The ground-state spin of Cu₁₇ as a ring of 17

All 17 sites are Cu²⁺ (s = 1/2). H = Σ J Sᵢ·Sⱼ over 17 bonds (model values, cm⁻¹):
J = 10 on the path 1–2–…–17, 1–17
Without diagonalizing, which total spin from 1/2 to 17/2 has the least energy E(S)? M is the total Sᶻ.

Bounds are rounded outwards (lower ones down, upper ones up) unless marked “about”. Differences and the percentage come from the printed bounds.

Lieb–Mattis fails on the loop 1–2–3–4–5–6–7–8–9–10–11–12–13–14–15–16–17–1, with its 17 antiferromagnetic bonds. A best collinear state turns 2, 4, 6, 8, 10, 12, 14, 16 down and frustrates 1–17, for an energy −42.5 + 2×2.5 = −37.5 and |M| = 1/2. A matrix-product state certifies E(1/2) ≤ −74.335. Any sector with a lower bound above that is out.

Split H − 20M into solvable pieces and their symmetry images, whose minima add up to a lower bound. S(A) sums the spins on the sites A, and a ⊗ b → c gives the sizes of two spins and of their sum. M′ is a piece's own M:
  10 S₁·S₂ − 10M′ is least at 1/2 ⊗ 1/2 → 0: 10×(−0.75) − 10×0 = −7.5 [17 images]
The pieces' fields total 2×10 = 20 on every site. The sum is −17×7.5 = −127.5, so at M = S, E(S) ≥ −127.5 + 20S. That reaches −74.335 at S ≈ 2.66, and excludes S ≥ 7/2.

A moment bound minimizes ⟨H⟩ requiring only ⟨O†O⟩ ≥ 0 for spin polynomials O of a given degree (at degree 3, scalars and vectors on connected sites), and that S² acts as S(S+1) in the moments used. Optimality adds two facts about a sector's lowest state: ⟨[H, Sᵢ·Sⱼ×Sₖ]⟩ = 0, and ⟨[O, [H, O]]⟩ ≥ 0 for O = Σ c Sᵢ·Sⱼ. Certified bounds on E(S) (costs are for S = 1/2), with a dash where one wasn't run:
S | multiplets | degree 1 (8 moments, <0.1 s) ≥ | degree 2 (260, 0.4 s) ≥ | + optimality (260, 0.7 s) ≥ | + degree 3 (326, 0.8 s) ≥ | trial ≤
1/2 | 4862 | −124.455 | −75.224 | −75.124 | −74.928 | −74.335
3/2 | 7072 | −120.955 | −72.063 | −71.625 | −70.800 | −69.413
5/2 | 6188 | −115.123 | −64.480 | – | – | –
The spins not listed are already excluded.

Degree 1 removes none; degree 2 removes S = 3/2 and 5/2. E(1/2) is enclosed to 0.593 cm⁻¹ (0.80% of 74.335). So the ground state has S = 1/2, as the collinear state suggests. The lowest level of another spin lies between −70.8 + 74.335 = 3.535 and −69.413 + 74.928 = 5.515 cm⁻¹ higher. In H − hM, no higher spin crosses before h = 3.535 cm⁻¹, about 3.8 T at g = 2 (0.9337 cm⁻¹ per tesla).

Uncertified, symmetrized ⟨Sᵢ·Sⱼ⟩ at S = 1/2 in the last relaxation (trial state in brackets), for one bond of each symmetry class: −0.44 (−0.44) on 1–2.